Cutting a C₁₂H₁₂ hydrocarbon with one pentagon into fragments: lower bounds in the Hubbard model

The molecule is C₁₂H₁₂, with the SMILES C=CC1=C(C=C)C(=C)C(=C)C1=C. Its 12 carbons, numbered in that order, have one π orbital each, and the 12 bonds are 1–2–3–4–5–6, 7–8, 9–10, 11–12, 3–11, 4–7, 7–9 and 9–11. The Hamiltonian is H = −t Σ hᵢⱼ + U Σ nᵢ↑nᵢ↓, where hᵢⱼ = Σσ (c†ᵢσ cⱼσ + h.c.) hops along a bond. Here t = 1 and U = 2, so energies are in units of t.

We bound E₀, the lowest energy of this finite lattice model with 12 π electrons, using interacting pieces of at most six atoms.

Bounds are rounded outwards (lower ones down, upper ones up), unless marked “about”. Gaps and percentages come from the printed numbers.

From above, the best determinant found, which breaks spin symmetry with |n↑ − n↓| up to 0.50, gives −8.846 and a Lanczos vector of spin 0 over 853,776 determinants gives E₀ ≤ −9.804, with a hopping energy of −13.7. For a lower bound, put xᵢ = nᵢ − 1 and qᵢ = xᵢ²/2. Since Σxᵢ = 0, the on-site terms equal 2Σqᵢ, and any multiple μΣxᵢ can be subtracted. If H is cut into pieces, E₀ is at least the sum of their lowest eigenvalues, each taken over all electron numbers N and spins S (Anderson's bound).

Start with the connected triples. Each term is shared equally among those of the 17 pieces that contain it. Here μ = 0. Like pieces share a row.

piece | how many | N, S | energy ≥
−h₁₂ − (1/3)h₂₃ + 2q₁ + (2/3)q₂ + (1/4)q₃ | 2 | 3, 1/2 | −1.5398
−(1/3)h₂₃ − (1/4)h₃₄ + (2/3)q₂ + (1/4)(q₃ + q₄) | 2 | 3, 1/2 | −0.6256
−(1/3)h₂₃ − (1/4)h₃,₁₁ + (2/3)q₂ + (1/4)q₃ + (2/7)q₁₁ | 2 | 3, 1/2 | −0.6213
−(1/4)(h₃₄ + h₄₇) + (1/4)(q₃ + q₄) + (2/7)q₇ | 2 | 3, 1/2 | −0.5608
−(1/4)(h₃,₁₁ + h₉,₁₁) + (1/4)q₃ + (2/7)(q₉ + q₁₁) | 2 | 3, 1/2 | −0.5534
−(1/4)h₃,₁₁ − (1/2)h₁₁,₁₂ + (1/4)q₃ + (2/7)q₁₁ + q₁₂ | 2 | 3, 1/2 | −0.8342
−(1/2)h₇₈ − (1/4)h₇₉ + (2/7)(q₇ + q₉) + q₈ | 4 | 3, 1/2 | −0.8316
−(1/4)(h₇₉ + h₉,₁₁) + (2/7)(q₇ + q₉ + q₁₁) | 1 | 3, 1/2 | −0.5483

So E₀ ≥ −2×1.5398 − 2×0.6256 − 2×0.6213 − 2×0.5608 − 2×0.5534 − 2×0.8342 − 4×0.8316 − 0.5483 = −13.3449. The pieces' ground states disagree: ⟨h₂₃⟩ is 0.61 in {1, 2, 3} but 1.48 in {2, 3, 11} (the symmetry-averaged trial state has 0.85), and ⟨q₃⟩ is 0.040 in {1, 2, 3} but 0.211 in {3, 4, 11} (the trial state has 0.186). Moving a little of a term to the piece where it contributes the higher energy raises the sum.

The next table tunes the shares, then adds a free-electron piece that spans the whole graph (its minimum is −Σ|one-electron levels|), and then lets overlapping pieces trade terms Sᵢ·Sⱼ, xᵢxⱼ and longer hops that cancel in the sum. Each entry has its own tuned μ. A piece that lies inside a larger one is dropped. A linking piece is a bond that those rings miss, with its neighbours if that makes at most six.

pieces | how many | atoms in each | equal | tuned | free piece | trades | gap/hopping energy | seconds
bonds | 12 | 2 | −18.821 | −18.739 | −12.697 | −12.697 | 21% | 1.0
stars (an atom and its neighbours) | 7 | 3–4 | −11.424 | −10.483 | −10.483 | −10.466 | 4.8% | 1.3
connected triples | 17 | 3 | −13.345 | −12.278 | −11.386 | −11.329 | 11% | 2.3
pentagons with linking pieces | 6 | 4–5 | −11.449 | −10.414 | −10.413 | −10.335 | 3.9% | 3.3
connected sets of four | 29 | 4 | −13.634 | −10.483 | −10.483 | −10.422 | 4.5% | 10
bonds with all their neighbours | 7 | 5–6 | −11.689 | −10.307 | −10.307 | −10.134 | 2.4% | 20

For the bonds with all their neighbours, the three steps remove 73%, 0% and 9% of the equal shares' gap. Without the free piece, the tuned bonds do worse than simply dropping U, which gives about −14.74.

Here is a whole certificate on the bonds with all their neighbours, with the shares from the column “tuned” rounded. Here μ = 0. One piece is left with no terms. Copies are images under the symmetry (1↔6, 2↔5, 3↔4, 7↔11, 8↔12). A piece's slack is its mean in the symmetry-averaged trial state less its bound.

piece | copies | N, S | energy ≥ | slack
−h₁₂ − 0.8h₂₃ − 0.2h₃₄ − 0.15h₃,₁₁ + 2(q₁ + q₂) + 0.85q₃ + 0.05q₄ | 2 | 5, 1/2 | −1.965 | 0.093
−0.2h₂₃ − 0.3h₃₄ − 0.75h₃,₁₁ − 0.4h₉,₁₁ − 0.8h₁₁,₁₂ + 1.1q₃ − 0.1q₉ + 1.55q₁₁ + 1.75q₁₂ | 2 | tie, 5 to 7 electrons | −2.047 | 0.140
−0.1h₃,₁₁ − 0.25h₇₉ − 0.5h₉,₁₀ − 0.35h₉,₁₁ − 0.2h₁₁,₁₂ − 0.05q₇ + 1.1q₉ + q₁₀ + 0.5q₁₁ + 0.25q₁₂ | 2 | 6, 0 | −1.150 | 0.027

So E₀ ≥ −2×1.965 − 2×2.047 − 2×1.150 = −10.324. The slacks of all copies add up to 0.520, which is this certificate's gap, and 54% of that lies in the piece on {2, 3, 4, 9, 11, 12} and its image. The best entry in the table of all the cuts gives −10.134 ≤ E₀ ≤ −9.804.